Three spin-½ fermions in a triple well, in one dimension

Three spin-½ fermions (ħ = m = 1) move in the continuum on the whole line, in the potential v(x) = −4.5 exp(−(x + 3)²) − 4 exp(−x²) − 4 exp(−(x − 3)²). They have the Gaussian repulsion w(r) = 4 exp(−r²). E is the lowest doublet, and E′ the lowest quartet.

Bounds, including those on v and orbital energies, are rounded outwards (lower ones down, upper ones up). Gaps come from the printed numbers.

Cutting the line at ±7 with Neumann conditions can only lower E, and v ≥ −0.001 outside. With one, two or three particles out there, their repulsion dropped and the rest bounded as below, the energy is at least −6.005 − 0.001 = −6.006, −3.199 − 2 × 0.001 = −3.201 or −3 × 0.001 = −0.003. So a lower bound for |x| < 7 holds on the whole line, up to −6.006.

Inside the cuts, orbitals 1 to 4 have energies of at least −3.199, −2.819, −2.759, −1.184. Dropping w gives E ≥ −2 × 3.199 − 2.819 = −9.217.

A preliminary trial state gives E ≤ −8.71. Bazley's inequality w ≥ P[P(w + c)⁻¹P]⁻¹P − c holds for any projection P and shift c > 0. If P keeps the orbital products with energy under the cutoff −8.71 + 3c, all others stay at or above −8.71, and a finite matrix gives the bound. Projected singly, the pairs in the orbitals (1,1,2), even or odd under exchange, would trade means for harmonic means:
pair | number | ⟨w⟩ | 1/⟨1/(w + 0.5)⟩ − 0.5
(1,1) even | 1 | 2.871 | 2.163
(1,2) odd | 1.5 | 0.035 − 0.016 ≈ 0.019 | 0.010
(1,2) even | 0.5 | 0.035 + 0.016 ≈ 0.051 | 0.014
First order is about −9.217 + 2.871 + 1.5 × 0.019 + 0.5 × 0.051 ≈ −6.292. The cutoff −7.21 keeps ten doublets and gives −8.739. The best trial state's main configurations in the first eight orbitals have these uncertified weights.
orbitals | energy | in that matrix's lowest state | in the best trial state
(1,2,2) | −3.199 − 2 × 2.819 = −8.837 | 0.4075 | 0.4028
(1,3,3) | −3.199 − 2 × 2.759 = −8.717 | 0.3676 | 0.3602
(1,2,3) | −3.199 − 2.819 − 2.759 = −8.777 | 0.2113 | 0.2188
(1,1,3) | −2 × 3.199 − 2.759 = −9.157 | 0.0050 | 0.0053
(1,1,2) | −2 × 3.199 − 2.819 = −9.217 | 0.0040 | 0.0043
(2,2,3) | −2 × 2.819 − 2.759 = −8.397 | 0.0026 | 0.0026
(2,3,3) | −2.819 − 2 × 2.759 = −8.337 | 0.0019 | 0.0019
all others | – | 0.0001 | 0.0041

Rayleigh–Ritz with walls at ±7 gives upper bounds, and gaps are relative to w's effect, 0.500.
c | cutoff | Neumann states | lower | upper | gap | time
0.5 | −7.21 | 10 | −8.739 | −8.702 | 7.4% | 50 ms
1 | −5.71 | 46 | −8.725 | −8.712 | 2.6% | 60 ms
2 | −2.71 | 222 | −8.7181 | −8.7167 | 0.28% | 0.11 s
3 | 0.29 | 601 | −8.71747 | −8.71707 | 0.080% | 0.35 s
So −8.71747 ≤ E ≤ −8.71707. Removing particles in turn (the least spin is lowest, by Lieb–Mattis) leaves two particles in [−6.00463, −6.00461], costing 2.71244 to 2.71286, then one particle in [−3.19844, −3.19843], costing 2.80617 to 2.80620.

The same method encloses the other state.
state | bound without w (inside the cuts) | main orbitals and weight | lower | upper | minus E
lowest quartet | −8.777 | (1,2,3), over 99% | −8.7161189 | −8.7161106 | [0.0009511, 0.0013594]

Other repulsions give:
w | E | E′ − E (≥ 0 by Lieb–Mattis)
0.4 exp(−r²) | [−8.92830, −8.92805] | [0.15989, 0.16016]
exp(−r²) | [−8.76740, −8.76735] | [0.00904, 0.00914]
2 exp(−r²) | [−8.74650, −8.74638] | [0.00325, 0.00346]
6 exp(−r²) | [−8.69341, −8.69259] | [0, 0.00108]